Temple and Schur bounds for Cr₄Gd as a bow tie

Sites 1, 2, 3, 4 are Cr³⁺ (s = 3/2); site 5 is Gd³⁺ (s = 7/2). H = Σ J Sᵢ·Sⱼ over 6 bonds (model values, cm⁻¹):
J = 10 on 1–2, 1–3, 1–4
J = 4 on 2–3
J = 2 on 1–5, 4–5
Bound E(S), the lowest energy of total spin S, and find the ground state's spin.

Bounds are rounded outwards (lower ones down, upper ones up), and the squared elements w and the terms of Schur's sum are rounded up. Errors and differences come from the printed numbers.

With S(…) summing spins, H is H₀ = 4 S₂·S₃ + 10 S₁·S(2,3,4) plus V = 2 S₁·S₅ + 2 S₄·S₅. If S(2,3), S(2,3,4) and S(1,2,3,4) have spins a, b and c, H₀ has Kambe's levels ε = 2 a(a+1) − 5 b(b+1) + 5 c(c+1) − 33.75. Piece by piece,
  2 S₅·S(1,4) ≥ −2×3×(7/2 + 1) = −27
So V ≥ −27.

By Weyl, a sector's nth level is at least its nth ε − 27; ρ is this bound for n = 2. Its first Kambe state has ⟨H⟩ = η ≥ E, where each bond of V adds J × projection factors × the dot product of the groups it joins. V's squared elements w to other states follow from 6j symbols, and only nonzero ones are listed. Temple gives E ≥ η − Σw/(ρ − η) if η < ρ. The Schur complement gives E ≥ L if L < ρ and Σ w/(ε − 27 − L) ≤ η − L.

S = 1/2, 16 multiplets: (a, b, c) = (3, 9/2, 3) at ε = −73.5, (2, 7/2, 3) at −40.5, (3, 9/2, 4) at −33.5, (3, 7/2, 3) at −28.5, …
  η = −73.5 + 2×(−3/8)×(−27/2) + 2×(11/24)×(−27/2) = −75.75, and ρ = −67.5.
  To (3, 9/2, 4) at −33.5: w = (3×2 − 2)²×77/768 < 1.605
  To (3, 7/2, 3) at −28.5: w = 2²×405/256 < 6.329
  To (3, 7/2, 4) at 11.5: w = 2²×1/768 < 0.005209
  Temple: E ≥ −75.75 − 7.939209/8.25 ≥ −76.713.
  Schur: L = −76.159 works, as 1.605/15.659 + 6.329/20.659 + 0.005209/60.659 ≤ 0.1025 + 0.3064 + 0.0001 = 0.409 ≤ 0.409.

S = 3/2, 30 multiplets: (a, b, c) = (3, 9/2, 3) at ε = −73.5, (2, 7/2, 2) at −70.5, (3, 7/2, 2) at −58.5, (1, 5/2, 2) at −43.5, …
  η = −73.5 + 2×(−3/8)×(−12) + 2×(11/24)×(−12) = −75.5, and ρ = −97.5.
  To (3, 7/2, 2) at −58.5: w = 2²×225/112 < 8.036
  To (3, 9/2, 4) at −33.5: w = (3×2 − 2)²×55/144 < 6.112
  To (3, 7/2, 3) at −28.5: w = 2²×5/4 = 5
  To (3, 7/2, 4) at 11.5: w = 2²×5/1008 < 0.01985
  Temple fails, as η ≥ ρ.
  Schur: L = −97.501 works, as 8.036/12.001 + 6.112/37.001 + 5/42.001 + 0.01985/82.001 ≤ 0.6697 + 0.1652 + 0.1191 + 0.0003 = 0.9543 ≤ 22.001. Only L < ρ stops L from rising, although V doesn't couple the first state to the second.

S = 5/2, 40 multiplets: (a, b, c) = (3, 9/2, 3) at ε = −73.5, (2, 7/2, 2) at −70.5, (1, 5/2, 1) at −63.5, (3, 7/2, 2) at −58.5, …
  η = −73.5 + 2×(−3/8)×(−19/2) + 2×(11/24)×(−19/2) = −901/12, between −75.0834 and −75.0833, and ρ = −97.5.
  To (3, 7/2, 2) at −58.5: w = 2²×100/21 < 19.05
  To (3, 9/2, 4) at −33.5: w = (3×2 − 2)²×605/768 < 12.61
  To (3, 7/2, 3) at −28.5: w = 2²×1805/2304 < 3.134
  To (3, 7/2, 4) at 11.5: w = 2²×55/5376 < 0.04093
  Temple fails, as η ≥ ρ.
  Schur: L = −97.501 works, as 19.05/12.001 + 12.61/37.001 + 3.134/42.001 + 0.04093/82.001 ≤ 1.5874 + 0.3409 + 0.0747 + 0.0005 = 2.0035 ≤ 22.4176. Only L < ρ stops L from rising, although V doesn't couple the first state to the second.

S = 7/2, 44 multiplets: (a, b, c) = (3, 9/2, 3) at ε = −73.5, (2, 7/2, 2) at −70.5, (1, 5/2, 1) at −63.5, (3, 7/2, 2) at −58.5, …
  η = −73.5 + 2×(−3/8)×(−6) + 2×(11/24)×(−6) = −74.5, and ρ = −97.5.
  To (3, 7/2, 2) at −58.5: w = 2²×825/112 < 29.47
  To (3, 9/2, 4) at −33.5: w = (3×2 − 2)²×11/9 < 19.56
  To (3, 7/2, 3) at −28.5: w = 2²×5/16 = 1.25
  To (3, 7/2, 4) at 11.5: w = 2²×1/63 < 0.0635
  Temple fails, as η ≥ ρ.
  Schur: L = −97.501 works, as 29.47/12.001 + 19.56/37.001 + 1.25/42.001 + 0.0635/82.001 ≤ 2.4557 + 0.5287 + 0.0298 + 0.0008 = 3.015 ≤ 23.001. Only L < ρ stops L from rising, although V doesn't couple the first state to the second.

Diagonalization certifies −75.963866 ≤ E(1/2) ≤ −75.963865. Errors from that upper end, relative to η − E ≈ −75.75 + 75.963865 = 0.213865, with Schur and Ritz keeping the lowest Kambe states exactly:
  Weyl: ≥ −100.5 (11473%)
  Temple: ≥ −76.713 (350%)
  1 to 2 states: ≥ −76.159 (91%), ≤ −75.75 (100%)
  3 states: ≥ −76.123 (74%), ≤ −75.801 (76%)
  5 states: ≥ −75.96421 (0.16%), ≤ −75.9626 (0.59%)
  9 states: ≥ −75.963924 (0.028%), ≤ −75.96360 (0.12%)
Second-order perturbation theory, −75.75 − 1.605/40 − 6.329/45 − 0.005209/85 ≈ −75.931, is too high by 15% of η − E.

For other spins Weyl gives E(9/2) ≥ −100.5 from (3, 9/2, 3), E(11/2) ≥ −100.5 from (3, 9/2, 3), E(13/2) ≥ −100.5 from (3, 9/2, 3), E(15/2) ≥ −60.5 from (3, 9/2, 4), and no less for the rest. Schur improves that to E(9/2) ≥ −97.501, E(11/2) ≥ −97.501 and E(13/2) ≥ −73.414. That leaves S = 1/2, 3/2, 5/2, 7/2, 9/2 and 11/2 open. With every sector diagonalized, E(7/2) ≤ −76.9999 and any other spin has E ≥ −76.7571, so 7/2 is lowest, by at least 0.2428 cm⁻¹.